Gap of a valence-bond solid of spins 3/2 and 1

An infinite chain repeats the sites A, B, C, D, E, of spins 3/2, 1, 3/2, 3/2, 3/2. H = Σhᵢ has P(5/2) on AB, P(5/2) on BC, P(2) + 3P(3) on CD, P(3) on DE and P(2) + 3P(3) on EA, where P(J) projects two neighbours on total spin J. Bound the bulk gap Δ.

All bounds are rounded outwards (lower ones down, upper ones up). The percentage width comes from the printed bounds, as does the percentage after “at least”, which is rounded down.

The ground state Ω has n = 1, 1, 2, 1, 2 spin-½ singlets on AB, BC, CD, DE, EA, which caps J at 3/2, 3/2, 1, 2, 1, and is unique by the AKLT argument. With x = Sᵢ·Sᵢ₊₁:
AB, BC: J = 1/2, 3/2, 5/2 has x = −5/2, −1, 3/2, so h = (2x + 5)(x + 1)/20
CD, EA: J = 0, 1, 2, 3 has x = −15/4, −11/4, −3/4, 9/4, so h = −(4x + 15)(4x + 11)(4x − 27)/2880
DE: J = 0, 1, 2, 3 has x = −15/4, −11/4, −3/4, 9/4, so h = (4x + 15)(4x + 11)(4x + 3)/5760

Upper bounds. The single mode ΣuᵢSᵢᶻΩ is orthogonal to Ω. Sᵢᶻ raises a bond's total spin J by at most 1, so the bond costs K|uᵢ − uᵢ₊₁|², with K the product of the top J's probability, the mean squared matrix element and the first penalty. Correlations are ⟨SᵢᶻSⱼᶻ⟩ = (Sᵢ+1)(Sⱼ+1)/3 times −n/(n+2) for each bond between.
bond | J: probability | squared element | K | −n/(n+2)
AB | 1/2: 4/9, 3/2: 5/9 | 3/2 → 5/2: 3/10 | 1/6 | −1/3
BC | 1/2: 4/9, 3/2: 5/9 | 3/2 → 5/2: 3/10 | 1/6 | −1/3
CD | 0: 3/8, 1: 5/8 | 1 → 2: 2/3 | 5/12 | −1/2
DE | 0: 1/6, 1: 5/12, 2: 5/12 | 2 → 3: 7/20 | 7/48 | −1/3
EA | 0: 3/8, 1: 5/8 | 1 → 2: 2/3 | 5/12 | −1/2
For uᵢ = (−1)ⁱ a cell has energy 21/4 and squared norm 5887/321, so Δ ≤ 963/3364. Multiplying uᵢ by 0, 3, 0, 2, 2 on A, B, C, D, E changes these to 26/3 and 10138/321, so Δ ≤ 0.275. Optimizing a plane wave that alters Ω's matrix-product tensors on 1, 2, 3, 4 sites (16, 60, 202, 646 parameters, 2 s) gives Δ ≤ 0.275, 0.2484, 0.24744, 0.24733 at a phase per cell of π. On 3 sites, waves with Sᶻ = 0, 1, 2 give 0.24744, 0.24744, 0.614.

On three sites the penalized spins of the two bonds overlap by 6j symbols. The lowest sectors of h₁ + h₂ with several states in which both bonds can be penalized:
sites | total spin | bond spins | overlaps | least nonzero level
ABC | 1 | 5/2 × 5/2 | [[1/10]] | 9/10
ABC | 2 | 5/2 × 5/2 | [[3/10]] | 7/10
ABC | 3 | 5/2 × 5/2 | [[3/5]] | 2/5
BCD | 1 | 5/2 × 2 | [[√5/10]] | 20E² − 40E + 19 = 0, E = (10 − √5)/10
BCD | 2 | 5/2 × 2,3 | [[√35/10,√2/10]] | 100E³ − 500E² + 659E − 189 = 0, E = 0.3968
BCD | 3 | 5/2 × 2,3 | [[2√5/5,√5/5]] | 5E² − 25E + 28 = 0, E = (25 − √65)/10
CDE | 3/2 | 2,3 × 3 | [[√35/20], [1/20]] | 200E³ − 1000E² + 1381E − 546 = 0, E = 0.7026
CDE | 5/2 | 2,3 × 3 | [[√10/5], [1/5]] | 25E³ − 125E² + 162E − 42 = 0, E = 0.3445
CDE | 7/2 | 2,3 × 3 | [[√3/2], [1/2]] | 2E² − 10E + 11 = 0, E = (5 − √3)/2
EAB has the same least levels as BCD.
DEA has the same least levels as CDE.
Over all sectors, listed or not, the nonzero levels are at least 2/5 on ABC; 0.3967 on BCD and EAB; 0.3445 on CDE and DEA. As H² ≥ Σ(hᵢ + hᵢ₊₁)² − Σhᵢ², and h² is at most its largest weight times h, H² ≥ γH holds with γ, set by CD, equal to 0.3967 + 0.3445 − 3, which is not positive.

Lower bounds. Let εₘ be the least nonzero level of m consecutive terms with open ends. Terms more than 1 apart commute, so their products are ≥ 0, and ‖h‖ ≤ 3. Squaring the block and adding its translates, as Knabe did, then gives Δ ≥ (mεₘ − 3)/(m − 1), which no length below makes positive. More flexibly, a semidefinite program makes Σᵢⱼhᵢhⱼ/(m − |i − j|) − γΣhᵢ/m + Y⊗1 − 1⊗Y ≥ 0 on the block, where Y acts on the excited states of m − 1 terms, within each total spin. Over all translates Y cancels and only distant products are missing, so H² ≥ γH and Δ ≥ γ.
m | largest matrix | εₘ ≥ | its total spin and sites | unknowns in Y | γ | seconds
2 | 4 | 0.3445 | 5/2, CDE | 7 | fails (≈ −0.27) | 0.04
3 | 11 | 0.3202 | 1, CDEA | 70 | 0.178 | 0.2
4 | 30 | 0.2917 | 2, BCDEA | 687 | 0.2433 | 0.8
5 | 100 | 0.2786 | 2, BCDEAB | 6995 | 0.24647 | 61
6 | 336 | 0.2746 | 5/2, ABCDEAB | – | not run | 2

What mattered at m = 4. Each version of that inequality is limited by a worst block state (uncertified), whose products at distance 0, 1, … add up to about the best γ, in units of its energy. With Y = 0 it has 16, 34, 34, 16% of its energy on successive terms (averaged over degenerate states), whereas Y forces equal shares, on average over where the block starts.
version | % of its energy in the leading parts of h | products by distance | γ
Y = 0 | DE(3): 37, CD(2): 24, EA(2): 24, AB(5/2): 7, the rest: 8 | 1.0114, −1.0175, 0.1001, 0.0009 | 0.0947
no products beyond distance 1 | DE(3): 25, CD(2): 21, EA(2): 21, AB(5/2): 16, the rest: 17 | 1.0159, −0.9818 | 0.0341
full | DE(3): 26, CD(2): 21, EA(2): 21, AB(5/2): 16, the rest: 16 | 1.008, −0.856, 0.090, 0.002 | 0.2433

So 0.24647 ≤ Δ ≤ 0.24733, a width of 0.35% of the upper bound. The bound from the best explicit u above is too high by at least 11%.